Stability against breakup of charges (+3, −1, −2, −2, +2) of masses (3, 2, 1.5, 1.5, 1) in a plane

Five point charges move in a continuous plane, with H = Σ pᵢ²/2mᵢ + Σᵢ<ⱼ qᵢqⱼ/rᵢⱼ and ħ = 1. Particles 1 to 5 have charges +3, −1, −2, −2, +2 and masses 3, 2, 1.5, 1.5, 1. E is the bottom of the spectrum, at zero total momentum, with identical particles symmetric in space. Labels such as 12 name groups of particles. Is there a bound state, and by how much?

All bounds are rounded outwards (lower ones down, upper ones up), with T rounded up. Percentages come from the printed numbers and, except the first trial function's, are rounded down.

By the HVZ theorem the continuum starts at the lowest breakup into two fragments. A trial energy proves binding only against lower bounds on those. A fragment with no attraction counts as 0, and a pair with attraction −g/r and ν = 1/mᵢ + 1/mⱼ has −2g²/ν. Triples are bounded below by a verified local energy (Barta) or by their pairs, and quadruples by a splitting into triples. Upper bounds come from Gaussians or from their own breakups. Rounded outwards:
12: g = 3, ν = 5/6, energy −21.6
13, 14: g = 6, ν = 1, energy −72
25: g = 2, ν = 1.5, energy [−5.334, −5.333]
35, 45: g = 4, ν = 5/3, energy −19.2
123, 124: [−76.896, −76.543], at least 6.3% below its pair 13
125: [−21.633, −21.600], not shown to be below its pair 12
134: [−97.362, −96.841], at least 34% below its pair 13
135, 145: [−72.110, −72.000], not shown to be below its pair 13
235, 245: [−19.306, −19.209], at least 0.046% below its pair 35
345: [−21.862, −21.699], at least 13% below its pair 35
1234: [−98.722, −96.841]
1235, 1245: [−79.810, −77.333]
1345: [−115.039, −105.907]
2345: [−22.966, −21.699]

The breakups, up to symmetry, are:
fragments | their charges | energy
1345 + 2 | +1, −1 | [−115.039, −105.907]
134 + 25 | −1, +1 | [−102.696, −102.174]
1234 + 5 | −2, +2 | [−98.722, −96.841]
123 + 45 | 0, 0 | [−96.096, −95.743]
235 + 14 | −1, +1 | [−91.306, −91.209]
1235 + 4 | +2, −2 | [−79.810, −77.333]
135 + 24 | +3, −3 | [−72.110, −72.000]
345 + 12 | −2, +2 | [−43.462, −43.299]
2345 + 1 | −3, +3 | [−22.966, −21.699]
125 + 34 | +4, −4 | [−21.633, −21.600]
234 + 15 | −5, +5 | 0
The lowest is 1345 + 2. If the lowest breakup has oppositely charged fragments, their 1/r tail binds them. So it's enough to get below the breakups whose fragments aren't oppositely charged, which lie at or above −96.096 (123 + 45). The fragments 1345 + 2 already do, so the system is bound whatever a trial function gives.

A first trial function is exp(−Σ aᵢⱼrᵢⱼ²), with a₁₂ = 0.82, a₁₃ = a₁₄ = 33, a₂₅ = 1.7, a₃₅ = a₄₅ = 1.2 and the rest zero. Its kinetic energy is Σaν ≈ (0.82 × 5/6 + 2 × 33 × 1 + 1.7 × 1.5 + 2 × 1.2 × 5/3) ≈ 73.2. Each ⟨1/r⟩ is √(2π/Ω), where Ω is the pair's resistance in a network of conductances aᵢⱼ: Ω₁₂ = 0.5555, Ω₁₃ = Ω₁₄ = 0.02967, Ω₁₅ = 0.3486, Ω₂₃ = Ω₂₄ = 0.5686, Ω₂₅ = 0.4337, Ω₃₄ = 0.05848, Ω₃₅ = Ω₄₅ = 0.3538. The potential energy is −3 × 3.363 − 12 × 14.55 + 6 × 4.245 + 4 × 3.324 − 2 × 3.806 + 4 × 10.37 − 8 × 4.214 ≈ −145.8. The total, about −72.6, is 37% short of −115.039.

Sums of such Gaussians, symmetrized and with every aᵢⱼ locally optimized as a random search adds terms, under a growing cap on their widths, give in ball arithmetic the upper bounds U. Margins are relative, and rounded down.
Gaussians | U | margin below −115.039 | below −105.907 (no proof) | seconds
1 | −85.0 | −26.2% | −19.8% | 0.03
4 | −102.4 | −11.0% | −3.32% | 0.2
12 | −107.2 | −6.82% | 1.22% | 0.7
35 | −109.181 | −5.10% | 3.09% | 2.1
100 | −109.705 | −4.64% | 3.58% | 6.3
300 | −109.807 | −4.55% | 3.68% | 34

The system is bound, as argued above. But U doesn't get below −115.039, so no least binding energy is proved. A separate splitting of H into triples gives E ≥ −131.13, so the binding energy is at most 25.3.

In the last trial state (⟨1/r⟩ is rounded so as to raise the energy, and ⟨r⟩ is uncertified):
pairs | qᵢqⱼ | ⟨1/r⟩ | ⟨r⟩ | ⟨r⟩ of the pair alone
12 | −3 | 6.1135 | 0.332 | 0.139
13, 14 | −6 | 18.638 | 0.119 | 0.0833
15 | +6 | 5.6494 | 0.275 | –
23, 24 | +2 | 4.8359 | 0.351 | –
25 | −2 | 5.4191 | 0.347 | 0.375
34 | +4 | 9.2470 | 0.177 | –
35, 45 | −4 | 7.1246 | 0.264 | 0.208
Its potential energy is thus V ≤ −219.60, and its kinetic energy is found to be T ≤ 91.793/m₁ + 6.4175/m₂ + 49.040/m₃ + 49.040/m₄ + 10.616/m₅. For other masses the same state, best dilated, gives E ≤ −V²/(4T). That proves binding if it's below each breakup whose fragments don't have opposite charges, since a 1/r tail binds any that do. For a fragment of three or more, lighter particles keep the lower bound, and ones f times as heavy at worst multiply it by f. For example:
change | T | E ≤ | those breakups ≥ | verdict
m₁ × 0.8 | 117.46 | −102.63 | −96.10 (123 + 45) | bound
m₁ × 1.25 | 103.69 | −116.27 | −115.32 (123 + 45) | bound
m₂ × 0.8 | 110.62 | −108.98 | −96.10 (123 + 45) | bound
m₂ × 1.25 | 109.17 | −110.43 | −115.32 (123 + 45) | undecided
m₃ × 0.8 | 117.99 | −102.17 | −96.10 (123 + 45) | bound
m₃ × 1.25 | 103.28 | −116.73 | −115.32 (123 + 45) | bound
m₅ × 0.8 | 112.47 | −107.19 | −93.60 (123 + 45) | bound
m₅ × 1.25 | 107.69 | −111.95 | −98.72 (123 + 45) | bound
m₃ and m₄ × 0.8 | 126.16 | −95.56 | −94.36 (123 + 45) | bound
m₃ and m₄ × 1.25 | 96.732 | −124.63 | −116.99 (123 + 45) | bound